Inner projections for two particles on a sphere, with Lorentzian repulsion

Two spin-½ fermions on the surface of a sphere in ℝ³ have H = −½(∇₁² + ∇₂²) + V, with V = 8/(1 + r²) along the chord r, for unit radius. E is the lowest level of symmetry ¹S, whose states are functions of r alone.

Bounds are rounded outwards (lower ones down, upper ones up). Gaps come from the printed numbers.

Write the state as f(r) times the free state with orbital momenta 0 and 0. On f, H = K + V, and means ⟨…⟩ have the weight r on [0, 2]. Here Krᵏ = ¼k(k + 2) rᵏ − k² rᵏ⁻², so Kr² = −4 + 2r² and Kr³ = −9r + (15/4)r³. Its levels are 0, 2, 6, 12, … ⟨Krᵏ⟩ = 0 and ⟨r⟩ = 4/3 give ⟨r²⟩ = 2, ⟨r³⟩ = 16/5, ⟨r⁴⟩ = 16/3, ⟨r⁵⟩ = 64/7, ⟨r⁶⟩ = 16, ⟨r⁷⟩ = 256/9 and ⟨r⁸⟩ = 256/5.

Schwarz's inequality gives V ≥ |g⟩⟨g|/⟨g²/V⟩ for any g. Choosing g = (K − ε)f makes this weaker repulsion solvable: it lifts as many of K's levels above ε as the quadratic form G = ⟨fg⟩ + ⟨g²/V⟩ has negative directions. Try f = 1, with Kf = 0 and 1/V = (1 + r²)/8:
⟨(1 + r²)f²⟩ = ⟨1 + r²⟩ = 1 + 2 = 3.
So G = (3/8)ε² − ε, negative from 0 to 2.667. K's next level is 2, so this proves only E ≥ 2.

At ε = 2.566, two levels must be lifted:
f = 1 − 0.321r² − 0.0436r³
g = −1.282 + 0.3924r + 0.181686r² − 0.0516224r³
⟨fg⟩ ≈ −0.2490
⟨g²/V⟩ ≈ 0.09876;
f = 1 + 1.26r² + 0.188r³
g = −7.606 − 1.692r − 0.71316r² + 0.222592r³
⟨fg⟩ ≈ ⟨−7.606 − 1.692r − 10.29672r² − 3.339256r³ − 1.216678r⁴ + 0.1463918r⁵ + 0.0418473r⁶⟩ ≈ −45.62201
⟨g²/V⟩ ≈ ⟨7.231405 + 3.217338r + 8.945336r² + 3.095746r³ + 1.68335r⁴ − 0.1612779r⁵ − 0.02438837r⁶ − 0.03968593r⁷ + 0.0061934r⁸⟩ ≈ 45.61962.
G ≈ [[−0.15024, −0.000196], [−0.000196, −0.00239]] is negative definite, so E ≥ 2.566. Bazley's projection on 1, 2, 4 and 8 of K's eigenfunctions gives 2.000, 2.5646, 2.5661130 and 2.566120335.

Building f from the first n of 1, r², r³, …, with Rayleigh–Ritz in the same, encloses E. Gaps are relative to V's shift of this level, about 2.57.
n | lower | upper | gap | time
2 | 2.5646 | 2.5675 | 0.11% | 10 ms
3 | 2.5661160 | 2.5661213 | 0.00021% | 50 ms
4 | 2.5661165 | 2.5661211 | 0.00018% | 20 ms
6 | 2.566120322 | 2.566120339 | 6.6×10⁻⁷% | 20 ms
So, with Bazley's lower bound, 2.566120335 ≤ E ≤ 2.566120339.